Ground-state bootstrap of a triangle of double wells

On the whole of ℝ³, with ħ = 1, H = ½(p_x² + p_y² + p_z²) + V and
  V = −2(x² + y² + z²) + (x⁴ + y⁴ + z⁴) + (y² − z²)² + 0.25(xy + xz).
Bound the ground energy E₀ on both sides.

Bounds, including derived ones, are rounded outwards (lower ones down, upper ones up). Widths, growth factors and percentages come from the printed numbers.

Expanded, V = x⁴ + 2y⁴ − 2y²z² + 2z⁴ − 2x² + 0.25xy + 0.25xz − 2y² − 2z². The ground state is invariant under (x, y, z) → (−x, −y, −z) and (y, z) → (z, y). The partial derivatives of V are
  V_x = 4x³ − 4x + 0.25y + 0.25z
  V_y = 8y³ − 4yz² + 0.25x − 4y
  V_z = −4y²z + 8z³ + 0.25x − 4z
Stationarity, ⟨[H, O]⟩ = 0, gives
  O = xp_x: ⟨p_x²⟩ = 4⟨x⁴⟩ − 4⟨x²⟩ + 0.25⟨xy⟩ + 0.25⟨xz⟩
  O = yp_y: ⟨p_y²⟩ = 8⟨y⁴⟩ − 4⟨y²z²⟩ + 0.25⟨xy⟩ − 4⟨y²⟩
  O = xp_y − yp_x: −4⟨x³y⟩ + 8⟨xy³⟩ − 4⟨xyz²⟩ + 0.25⟨x²⟩ − 0.25⟨y²⟩ − 0.25⟨yz⟩ = 0
  O = xp_z − zp_x: −4⟨x³z⟩ − 4⟨xy²z⟩ + 8⟨xz³⟩ + 0.25⟨x²⟩ − 0.25⟨yz⟩ − 0.25⟨z²⟩ = 0
So E₀ = ⟨ε⟩, with ε = 3x⁴ + 6y⁴ − 6y²z² + 6z⁴ − 4x² + 0.5xy + 0.5xz − 4y² − 4z².

Every state has ⟨O†O⟩ ≥ 0, and the ground state also has ⟨O†[H, O]⟩ ≥ 0, as O cannot lower its energy. For O = ∂_x + W, with a polynomial W, these are ⟨P⟩ ≥ 0 and ⟨N⟩ ≥ 0, where
  P = xV_x + W² − W_x, N = ½V_xx − 2WV_x + 0.5|∇W|², and likewise in the other variables.

From below:
  O = ∂_x + 0.6x + 0.2y + 0.2z: P₁ = 4x⁴ − 3.64x² + 0.49xy + 0.49xz + 0.04y² + 0.08yz + 0.04z² − 0.6
  O = ∂_y + 0.2x + 0.6y: P₂ = 8y⁴ − 4y²z² + 0.04x² + 0.49xy − 3.64y² − 0.6
  O = ∂_z + 0.2x + 0.6z: P₃ = −4y²z² + 8z⁴ + 0.04x² + 0.49xz − 3.64z² − 0.6
  ε − 0.5P₁ − 0.5P₂ − 0.5P₃ = x⁴ + 2y⁴ − 2y²z² + 2z⁴ − 2.22x² + 0.01xy + 0.01xz − 2.2y² − 0.04yz − 2.2z² + 0.9
This equals −2.9 + Σ vᵀGv, where the positive pivots of G's Gaussian elimination show that it is a sum of squares:
  v = (z², y², xz, xy, x², 1), G = [2, −1, 0, 0, −0.005, −1.11265; −1, 2, 0, 0, −0.005, −1.11265; 0, 0, 0.01, 0, 0, 0.005; 0, 0, 0, 0.01, 0, 0.005; −0.005, −0.005, 0, 0, 1, −1.11; −1.11265, −1.11265, 0.005, 0.005, −1.11, 3.8], pivots ≈ 2.0, 1.5, 0.010, 0.010, 1.0, 0.062
  v = (z, y), G = [0.0253, −0.02; −0.02, 0.0253], pivots ≈ 0.025, 0.0095
Hence E₀ ≥ −2.9.

From above:
  O = ∂_x + 2.6x: N₄ = −20.8x⁴ + 26.8x² − 1.3xy − 1.3xz + 1.38
  O = ∂_y + 4y: N₅ = −64y⁴ + 32y²z² − 2xy + 44y² − 2z² + 6
  O = ∂_z + 4z: N₆ = 32y²z² − 64z⁴ − 2xz − 2y² + 44z² + 6
  −ε − 0.145N₄ − 0.0941N₅ − 0.0941N₆ = 0.016x⁴ + 0.0224y⁴ − 0.0224y²z² + 0.0224z⁴ + 0.114x² − 0.1233xy − 0.1233xz + 0.0478y² + 0.0478z² − 1.3293
This equals −1.4 + Σ vᵀGv:
  v = (z², y², x², 1), G = [0.0224, −0.0112, 0, −0.0066; −0.0112, 0.0224, 0, −0.0066; 0, 0, 0.016, −0.008; −0.0066, −0.0066, −0.008, 0.0707], pivots ≈ 0.022, 0.017, 0.016, 0.059
  v = (z, y, x), G = [0.061, 0, −0.06165; 0, 0.061, −0.06165; −0.06165, −0.06165, 0.13], pivots ≈ 0.061, 0.061, 0.0054
Hence E₀ ≤ 1.4.

Give weight 1 to x, y and z and weight 2 to each momentum. Both conditions, for all O up to a total weight, and stationarity, for products of two such O, form a semidefinite program in the moments. Its least and greatest ⟨H⟩ bound E₀, and its duals are checked exactly. The width between the bounds is relative to the zero-point energy, E₀ − min V ≈ 3.66.

constraints | free moments | lower | upper | width | seconds
⟨V⟩ with position moments only | 13 | −3.5233 | none | — | 0.02
weight 2, without ⟨O†[H, O]⟩ ≥ 0 | 12 | −2.77 | none | — | 0.02
weight 2 (13 operators) | 12 | −2.77 | 1.23 | 1.1 | 0.04
weight 3 (32 operators) | 32 | 0.02 | 0.97 | 0.26 | 0.1
weight 4 (71 operators) | 65 | 0.1337 | 0.41 | 0.075 | 0.7
weight 5 (140 operators) | 129 | 0.13801 | 0.1451 | 0.0019 | 7
weight 6 (259 operators) | 225 | 0.1381540 | 0.138231 | 2.1×10⁻⁵ | 77

Trial states give E₀ ≤ 0.187 (Hartree product) and E₀ ≤ 0.1381629 (24 oscillator states a variable). The bootstrap's upper bound passes the first at weight 5.

With constraints left out at weight 4, each bound's distance from the opposite end of the best interval, [0.1381540, 0.1381629], grows by the factor in brackets:

restriction | lower | upper
no product of two momenta | 0.118 (×4.5) | 0.56 (×1.6)
no O above weight 2 mixes three variables | 0.1336 (×1.0) | 0.42 (×1.0)
⟨O†[H, O]⟩ ≥ 0 only to weight 3, stationarity kept | 0.02 (×26) | 0.97 (×3.1)
⟨O†O⟩ only to weight 3 | 0.03 (×24) | 0.78 (×2.4)
no O of weight 4 acts on x | 0.096 (×9.4) | 0.55 (×1.5)

The same constraints bound other means. The further columns are uncertified.

mean of | certified at weight 4 | a loose optimum at weight 2, without ⟨O†[H, O]⟩ ≥ 0 | Hartree product state
x² | [0.55, 0.67] | 1.12 | 0.58
y² | [0.405, 0.494] | 1.09 | 0.41
xy | [−0.19, −0.01] | −0.47 | 0 within 10⁻⁴
yz | [−0.06, 0.12] | 0.26 | 0 within 10⁻⁴
x⁴ | [0.70, 0.89] | 1.26 | 0.73
p_x² | [0.57, 0.83] | 0.31 | 0.60

The covariance of x and y is in [−0.19, −0.01], so they are anticorrelated. O = x − 0.27y − 0.27z − 0.12x³ + 0.02x²y + 0.02x²z − 0.01xy² − 0.01xz² has zero mean, ⟨O[H, O]⟩ ≤ 0.4057 and ⟨O²⟩ ≥ 0.4688, so E₁ − E₀ ≤ 0.866 (diagonalization gives 0.711). A Gaussian with variances 0.44, 0.32 and 0.32 gives E₀ ≤ 0.511, above the best upper bound by 10% of the zero-point energy.